Ising chain of five spins with a mode that reaches three spins

With Pauli matrices X, Y, Z, and no cut-off on the quanta, whose energy is the unit,
H = h + a†a + gV(a + a†), g = 0.8,
h = 0.5(X₁ + X₂ + X₃ + X₄ + X₅) − 0.25(Z₁Z₂ + Z₂Z₃ + Z₃Z₄ + Z₄Z₅),
V = Z₁ + Z₂ + Z₅.
Enclose the lowest energy E.

Bounds are rounded outwards (lower ones down, upper ones up). Gaps come from the printed numbers.

h has the lowest level −2.626. With |A|² = A†A, dropping |a + gV|² leaves h − 0.64V² ≥ −7.363, where
V² = 3 + 2(Z₁Z₂ + Z₁Z₅ + Z₂Z₅).
The bound ignores the commutators
C = [h, V] = −i(Y₁ + Y₂ + Y₅),
D = [V, C] = −2(X₁ + X₂ + X₅),
C†C = 3 + 2(Y₁Y₂ + Y₁Y₅ + Y₂Y₅).

Eigenstates have ⟨[H, Va]⟩ = ⟨(C − V)a − gV²⟩ = 0. Adding cg times this and its adjoint turns the square into |a + g(1 − c)V − gcC|², and leaves h − g²[(1 + c²)V² − c(1 − c)D + c²C†C]. Its lowest level, a lower bound on E for any c, is at least −7.350 at c = 0.02, −7.347 at 0.03, −7.345 at 0.05, −7.371 at 0.1 and −7.446 at 0.15 (near the best of eleven values tried, 9 ms in all). For c = 0.05 the operator is
h − 0.6416V² + 0.0304D − 0.0016C†C = −1.9296 + 0.4392(X₁ + X₂ + X₅) + 0.5(X₃ + X₄) − 0.0032(Y₁Y₂ + Y₁Y₅ + Y₂Y₅) − 1.5332Z₁Z₂ − 1.2832(Z₁Z₅ + Z₂Z₅) − 0.25(Z₂Z₃ + Z₃Z₄ + Z₄Z₅).

The adiabatic bound works with the coordinate q = (a + a†)/2 instead. The zero-point energy of an oscillator of frequency κ gives a†a ≥ (1 − κ²)q² − (1 − κ)/2, and what is left can be minimized at each q. The lowest level of h + 1.6qV is concave in q, so it lies above its chords, and its slope is at most 4.8 in size. At q = 0, ±0.4, …, ±2.8 it is at least −2.626, −3.776, −5.532, −7.383, −9.264, −11.16, −13.063, −14.971. With κ = 0.05 the worst piece is −1.645 − 4.7575q + 0.9975q² − 0.475, at q ≈ 2.385, so E ≥ −7.793. A finer and wider grid gives −7.793 at κ = 0.05, and a coherent state at q = 2.4 gives E ≤ −7.302.

Ritz gives −3.800 with 1 quantum, −4.799 with 2, −6.051 with 4, −7.059 with 8 and −7.30587 with 16. From below, E ≥ x if every 32×32 pivot Fₙ = h + n − x − (n + 1)g²VFₙ₊₁⁻¹V is positive, where a completed square shows Fₙ ≥ n/2 for large n. With that and Ritz at 44 quanta, E is in [−7.3065782, −7.3065780] (70 ms). Relative to the shift from h's level (≈ 4.68) the gaps are 1.2% (square), 0.82% (commutator) and 10% (adiabatic).

uncertified means | h | V² | D | C†C
lowest level at c = 0 | −1.76 | 8.76 | 1.28 | 2.19
at c = 0.05 | −1.71 | 8.82 | 1.09 | 2.30
Ritz state, with ⟨a†a⟩ ≈ 5.7 | −1.64 | 8.90 | 0.76 | 3.00

As g varies, with the lower bounds on the left:
g | square | commutator (c) | adiabatic (κ) | E | coherent state
0.2 | −2.785 | −2.759 (0.25) | −2.836 (0.65) | [−2.721, −2.720] | −2.625
0.4 | −3.441 | −3.386 (0.15) | −3.654 (0.2) | [−3.269, −3.268] | −3.203
0.6 | −4.962 | −4.930 (0.1) | −5.329 (0.1) | [−4.858, −4.857] | −4.845
0.8 | −7.363 | −7.345 (0.05) | −7.793 (0.05) | [−7.307, −7.306] | −7.302
1.2 | −14.478 | −14.470 (0.02) | −14.954 (0) | [−14.455, −14.454] | −14.444
1.6 | −24.529 | −24.525 (0.01) | −25.016 (0) | [−24.516, −24.515] | −24.513